The lowest σ level of NH⁷⁺ at R = 0.1, by local energies

In atomic units and in the 3D continuum, one electron has h = −∇²/2 − 7/r₁ − 1/r₂, with the two centres fixed 0.1 apart. Bound its lowest energy E.

Final and intermediate bounds are rounded outwards (lower ones down, upper ones up), with their coefficients and those of P rounded in the safe direction. Gaps come from the printed bounds.

1. The united atom. Giving the centres 7/8 and 1/8 of the kinetic energy makes h an average of two atoms of charge 8: E ≥ −8²/2 = −32.

2. Separation. Put ξ = (r₁ + r₂)/0.1, η = (r₂ − r₁)/0.1, x = (1 − η)/2 and ψ = (ξ + c)^σ·e^(βη − pξ)P(x), with σ = 0.8/(2p) − 1. Then hψ/ψ + 2p²/0.1² = (GP/P − f)/(2r₁r₂), where y = 1/(ξ + c),
f = σ[2pc + σ + 1 − 2(p(c² − 1) + cσ)y + (σ − 1)(c² − 1)y²] and GP = x(1 − x)(4(p² − β²)P + 4βP′ − P″) + (1 − 2x)((2β − 0.6)P − P′).
By Barta's inequality, P > 0 and GP ≥ P·max f prove that h is at least −2p²/R², with R the distance between the centres. P comes from the power series, and a polynomial is nonnegative on [0, 1] if its coefficients' running sums are.
At p = 0.3915, σ = 0.8/0.783 − 1 ≈ 0.021711, and c = 0.98 gives f ≤ 0.03885 − 0.00025y + 0.00085y² ≤ 0.03895 for 0 < y ≤ 1/1.98.
With β = 0.225, P = 1 − 0.189x + 0.049x² has GP − 0.03895P = 0.00005 + 0.00220055x − 0.001848871x² + 0.024220182x³ − 0.020118861x⁴, with running sums 0.00005, 0.00225055, 0.000401679, 0.024621861, 0.004503.
So E ≥ −2·0.3915²/0.1² ≥ −30.6545.
At p = 0.3912, σ = 0.8/0.7824 − 1 ≈ 0.022495, and c = 0.98 gives f ≤ 0.04025 − 0.00029y + 0.00088y² ≤ 0.04033 for 0 < y ≤ 1/1.98.
With β = 0.25, P = 1 − 0.1404x + 0.0401x² + 0.0016x³ + 0.001x⁴ has GP − 0.04033P = 0.00007 + 0.000252092x + 0.000097180696x² + 0.00096350368x³ + 0.00543690424x⁴ − 0.004017289856x⁵ − 0.00036214976x⁶, with running sums 0.00007, 0.000322092, 0.000419272696, 0.001382776376, 0.006819680616, 0.00280239076, 0.002440241.
So E ≥ −2·0.3912²/0.1² ≥ −30.6075.

3. A trial state. Take e^(−0.39ξ)Y with Y = 1 + 0.3η + 0.05η². The volume element is (ξ² − η²)dξ dη. So for charges Z₁ and Z₂ and a decay rate w in ξ, ⟨h⟩ = 2⟨w²(ξ² − 1) + (1 − η²)Y′²/Y² − R(Z₁ + Z₂)ξ − R(Z₁ − Z₂)η⟩/(R²⟨ξ² − η²⟩), with separate averages over ξ and η. The weight e^(−0.78ξ) on ξ > 1 gives ⟨ξ⟩ = 89/39 and ⟨ξ²⟩ = 10421/1521. Also
Y² = 1 + 0.6η + 0.19η² + 0.03η³ + 0.0025η⁴ and (1 − η²)Y′² = 0.09 + 0.06η − 0.08η² − 0.06η³ − 0.01η⁴.
The weight Y² has mean 6383/6000 on |η| < 1, and gives ⟨η⟩ = 1236/6383, ⟨η²⟩ = 15611/44681 and ⟨(1 − η²)Y′²/Y²⟩ = 368/6383. So
⟨h⟩ ≈ 2(0.39²·5.851414 + 0.05765314 − 0.8·2.282051 − 0.6·0.1936394)/(0.1²(6.851414 − 0.3493879)), and ⟨h⟩ ≤ −30.5803.

Result: −30.6075 ≤ E ≤ −30.5803. Relative to the trial state's total binding, 30.5803, the gaps are 4.6% (united atom), 0.24% (P of degree 2) and 0.089% (P of degree 4). Numerical separation gives −30.5855 (uncertified), 0.022 above the lower bound and 0.0052 below the upper. At p = 0.3912, the best functions of ξ and η would have max f ≈ 0.040258 and min GP/P ≈ 0.040984 (uncertified), where the proof has 0.04033 for both.
With the centres' own energy 7/0.1, the total lies between 39.3925 and 39.4197, at least 63.8925 above the separated limit −49/2.

Second case. One electron has h = −∇²/2 − 7/r₁ − 1/r₂, with the two centres fixed 0.18 apart.

1. The united atom. As in the last case.

2. Separation. Put ξ = (r₁ + r₂)/0.18, η = (r₂ − r₁)/0.18, x = (1 − η)/2 and ψ = (ξ + c)^σ·e^(βη − pξ)P(x), with σ = 1.44/(2p) − 1. Then hψ/ψ + 2p²/0.18² = (GP/P − f)/(2r₁r₂), where y = 1/(ξ + c),
f = σ[2pc + σ + 1 − 2(p(c² − 1) + cσ)y + (σ − 1)(c² − 1)y²] and GP = x(1 − x)(4(p² − β²)P + 4βP′ − P″) + (1 − 2x)((2β − 1.08)P − P′).
At p = 0.692, σ = 1.44/1.384 − 1 ≈ 0.040462, and c = 0.98 gives f ≤ 0.0970 − 0.0009y + 0.0016y² ≤ 0.097 for 0 < y ≤ 1/1.98.
With β = 0.5, P = 1 − 0.177x + 0.099x² has GP − 0.097P = 0.002785x + 0.220665288x² − 0.127494144x³ − 0.090630144x⁴, with running sums 0, 0.002785, 0.223450288, 0.095956144, 0.005326.
So E ≥ −2·0.692²/0.18² ≥ −29.5596.
At p = 0.6891, σ = 1.44/1.3782 − 1 ≈ 0.044841, and c = 0.976 gives f ≤ 0.10717 − 0.00099y + 0.00204y² ≤ 0.10720 for 0 < y ≤ 1/1.976.
With β = 0.5, P = 1 − 0.1872x + 0.0864x² + 0.0138x³ has GP − 0.10720P = 0.00007908x + 0.000264403072x² + 0.160126121664x³ − 0.145890998424x⁴ − 0.012412206312x⁵, with running sums 0, 0.00007908, 0.000343483072, 0.160469604736, 0.014578606312, 0.0021664.
So E ≥ −2·0.6891²/0.18² ≥ −29.3123.
At p = 0.688, σ = 1.44/1.376 − 1 ≈ 0.046512, and c = 0.975 gives f ≤ 0.11108 − 0.00105y + 0.00219y² ≤ 0.11111 for 0 < y ≤ 1/1.975.
With β = 0.4, P = 1 − 0.3912x + 0.1395x² − 0.012x³ + 0.0062x⁴ has GP − 0.11111P = 0.00009 + 0.000058232x − 0.0000085362x² + 0.0007799632x³ + 0.022248654x⁴ − 0.0133965568x⁵ − 0.0077709312x⁶, with running sums 0.00009, 0.000148232, 0.0001396958, 0.000919659, 0.023168313, 0.0097717562, 0.002000825.
So E ≥ −2·0.688²/0.18² ≥ −29.2188.

3. A trial state. Take e^(−0.67ξ)Y with Y = 1 + 0.6η + 0.2η². The weight e^(−1.34ξ) on ξ > 1 gives ⟨ξ⟩ = 117/67 and ⟨ξ²⟩ = 16189/4489. Also
Y² = 1 + 1.2η + 0.76η² + 0.24η³ + 0.04η⁴ and (1 − η²)Y′² = 0.36 + 0.48η − 0.2η² − 0.48η³ − 0.16η⁴.
The weight Y² has mean 473/375 on |η| < 1, and gives ⟨η⟩ = 168/473, ⟨η²⟩ = 1289/3311 and ⟨(1 − η²)Y′²/Y²⟩ = 98/473. So
⟨h⟩ ≈ 2(0.67²·2.6063711 + 0.20718816 − 1.44·1.7462687 − 1.08·0.35517970)/(0.18²(3.6063711 − 0.38930837)), and ⟨h⟩ ≤ −29.1852.

Result: −29.2188 ≤ E ≤ −29.1852. Relative to the trial state's total binding, 29.1852, the gaps are 9.6% (united atom), 1.3% (P of degree 2), 0.44% (P of degree 3) and 0.12% (P of degree 4). Numerical separation gives −29.1986 (uncertified). At p = 0.688, the best functions of ξ and η would have max f ≈ 0.111009 and min GP/P ≈ 0.112053 (uncertified), where the proof has 0.11111 for both.
With the centres' own energy 7/0.18, the total lies between 9.6700 and 9.7037, at least 34.17 above the separated limit −49/2.

Third case. One electron has h = −∇²/2 − 7/r₁ − 1/r₂, with the two centres fixed 0.29 apart.

1. The united atom. As in the last case.

2. Separation. Put ξ = (r₁ + r₂)/0.29, η = (r₂ − r₁)/0.29, x = (1 − η)/2 and ψ = (ξ + c)^σ·e^(βη − pξ)P(x), with σ = 2.32/(2p) − 1. Then hψ/ψ + 2p²/0.29² = (GP/P − f)/(2r₁r₂), where y = 1/(ξ + c),
f = σ[2pc + σ + 1 − 2(p(c² − 1) + cσ)y + (σ − 1)(c² − 1)y²] and GP = x(1 − x)(4(p² − β²)P + 4βP′ − P″) + (1 − 2x)((2β − 1.74)P − P′).
At p = 1.091, σ = 2.32/2.182 − 1 ≈ 0.063245, and c = 0.98 gives f ≤ 0.2025 − 0.0023y + 0.0024y² ≤ 0.2025 for 0 < y ≤ 1/1.98.
With β = 0.8, P = 1 − 0.343x + 0.203x² has GP − 0.2025P = 0.0005 + 0.0030015x + 0.493122968x² − 0.040546296x³ − 0.446828172x⁴, with running sums 0.0005, 0.0035015, 0.496624468, 0.456078172, 0.00925.
So E ≥ −2·1.091²/0.29² ≥ −28.3064.
At p = 1.0827, σ = 2.32/2.1654 − 1 ≈ 0.071396, and c = 0.973 gives f ≤ 0.22692 − 0.00168y + 0.00354y² ≤ 0.22698 for 0 < y ≤ 1/1.973.
With β = 0.6, P = 1 − 0.767x + 0.3856x² − 0.0956x³ + 0.0343x⁴ has GP − 0.22698P = 0.00002 + 0.00003082x + 0.00066521028x² − 0.000680689384x³ + 0.010646400608x⁴ + 0.129803535084x⁵ − 0.111439230588x⁶, with running sums 0.00002, 0.00005082, 0.00071603028, 0.000035340896, 0.010681741504, 0.140485276588, 0.029046046.
So E ≥ −2·1.0827²/0.29² ≥ −27.8773.

3. A trial state. Take e^(−1.06ξ)Y with Y = 1 + η + 0.5η². The weight e^(−2.12ξ) on ξ > 1 gives ⟨ξ⟩ = 78/53 and ⟨ξ²⟩ = 6709/2809. Also
Y² = 1 + 2η + 2η² + η³ + 0.25η⁴ and (1 − η²)Y′² = 1 + 2η − 2η³ − η⁴.
The weight Y² has mean 103/60 on |η| < 1, and gives ⟨η⟩ = 52/103, ⟨η²⟩ = 323/721 and ⟨(1 − η²)Y′²/Y²⟩ = 48/103. So
⟨h⟩ ≈ 2(1.06²·1.388394 + 0.4660194 − 2.32·1.471698 − 1.74·0.5048544)/(0.29²(2.388394 − 0.4479889)), and ⟨h⟩ ≤ −27.7810.

Result: −27.8773 ≤ E ≤ −27.781. Relative to the trial state's total binding, 27.781, the gaps are 15.2% (united atom), 1.9% (P of degree 2) and 0.35% (P of degree 4). Numerical separation gives −27.8399 (uncertified). At p = 1.0827, the best functions of ξ and η would have max f ≈ 0.226851 and min GP/P ≈ 0.229895 (uncertified), where the proof has 0.22698 for both.
With the centres' own energy 7/0.29, the total lies between −3.7394 and −3.6430, at least 20.7606 above the separated limit −49/2.